Barta's bound for the XXZ model on a 14-site fragment of the face-centred cubic lattice

For 14 spins 1/2, H = Σ (−SᵢˣSⱼˣ − SᵢʸSⱼʸ + SᵢᶻSⱼᶻ) over 29 bonds: 1–4, 1–8, 1–10, 1–12, 2–4, 2–5, 2–10, 2–11, 2–13, 3–5, 3–9, 3–11, 3–14, 4–6, 4–10, 4–12, 4–13, 5–7, 5–11, 5–13, 5–14, 6–12, 7–14, 8–10, 9–11, 10–12, 10–13, 11–13, 11–14. Bound the lowest energy E with total Sᶻ = 0, and the step from E to the lowest energy with Sᶻ = 1.

Bounds are rounded outwards (lower ones down, upper ones up) unless marked “about”. Errors and the step's range come from the printed bounds.

Every exchange element is −1/2, though the graph has odd loops, so E ≥ min Hψ/ψ for any ψ > 0 on the 3432 configurations with 7 spins down. If a counts antiparallel bonds, ψ = 1 has Hψ/ψ = 7.25 − a. As a is at most 21 and averages 29×2×7×7/(14×13) = 203/13, −13.75 ≤ E ≤ −8.365.

Take ψ = tᵃ with t = 1.23. Exchanging an antiparallel bond's spins adds −½t^(the change in a) to the diagonal energy. The worst configuration at each a:
a | configurations | down spins of the worst | Hψ/ψ
21 | 8 | {1,2,3,6,7,10,11} | −3.25 − ½(1 + 4t⁻¹ + 16t⁻²) ≥ −10.664
20 | 72 | {1,3,4,6,7,10,11} | −2.75 − ½(2t + 3 + 2t⁻¹ + 8t⁻² + 2t⁻³ + 3t⁻⁴) ≥ −10.130
19 | 128 | {1,2,3,5,6,7,10} | −2.25 − ½(t² + 2t + 5 + 2t⁻¹ + 9t⁻²) ≥ −10.524
18 | 320 | {1,3,4,5,7,11,12} | −1.75 − ½(3t² + 2t + 3 + 4t⁻¹ + 5t⁻² + t⁻⁴) ≥ −10.247
17 | 928 | {1,2,3,4,7,9,10} | −1.25 − ½(2t² + 4t + 11) ≥ −10.723
16 | 496 | {1,3,4,6,7,9,10} | −0.75 − ½(t⁴ + 2t³ + 3t² + 2t + 3 + 4t⁻² + t⁻⁴) ≥ −10.296
15 | 528 | {2,4,6…10} | −0.25 − ½(2t³ + 4t² + 2t + 7) ≥ −9.867
14 | 448 | {1,3,4,7,9,10,12} | 0.25 − ½(t⁴ + 4t³ + 5t² + 4) ≥ −10.399
13 | 172 | {1,2,4,7,9,10,12} | 0.75 − ½(4t³ + 8t² + 1) ≥ −9.524
12 | 176 | {1,3,4,6,7,9,12} | 1.25 − ½(2t⁵ + 2t⁴ + 6t² + 2) ≥ −9.393
11 | 64 | {1,2,4,6,7,8,10} | 1.75 − ½(t⁵ + 3t³ + 2t² + 4 + t⁻²) ≥ −6.293
10 | 56 | {1,3,4,6,9,10,12} | 2.25 − ½(2t⁵ + 2t⁴ + 2t³ + 3t² + 1) ≥ −7.485
9 | 16 | {1,2,4,6,7,10,12} | 2.75 − ½(2t⁵ + 2t³ + 4t² + 1) ≥ −5.452
8 | 8 | {1,3,4,6,8,10,12} | 3.25 − ½(4t⁵ + 2t² + 1 + t⁻²) ≥ −4.725
6 | 8 | {1,4,6,7,8,10,12} | 4.25 − ½(4t⁵ + t⁴ + t²) ≥ −3.282
5 | 4 | {1,2,4,6,8,10,12} | 4.75 − ½(4t⁵ + 1) ≥ −1.381
So E ≥ −10.723. Raising t worsens the row a = 17, and lowering it a = 21. Numerically, those values of a hold 34% and 3.8% of the true state's weight.

For comparison, H is half the sum of the stars of 2, 4, 5 and 6 bonds around every site, with the minima −(2 + 2)/4, −(4 + 2)/4, −(5 + 2)/4 and −(6 + 2)/4, so E ≥ ½(−4×1 − 4×1.5 − 2×1.75 − 4×2) = −10.75.

The eigenvector certifies −9.70175 ≤ E ≤ −9.70174. Barta's and Rayleigh's bounds, each optimized, with parameters counted after symmetry and errors relative to that upper end:
  tᵃ (1 parameter): −10.705 (10%) and −9.499 (2.1%)
  a factor per bond (8 parameters): −10.196 (5.1%) and −9.593 (1.1%)
  + pairs at distance 2 (12 parameters): −9.999 (3.1%) and −9.665 (0.38%)
  + all pairs (15 parameters): −9.912 (2.2%) and −9.6977 (0.042%)
Rayleigh's best t is about 1.313, and at its unrounded value Barta's bound is about −12.1.

With 6 spins down, such functions give [−9.626, −9.3974]. So by them alone the step lies between −9.626 + 9.6977 = 0.0717 and −9.3974 + 9.912 = 0.5146. That sector's eigenvector certifies [−9.40085, −9.40084], and the two eigenvectors narrow the difference to [0.30089, 0.30091].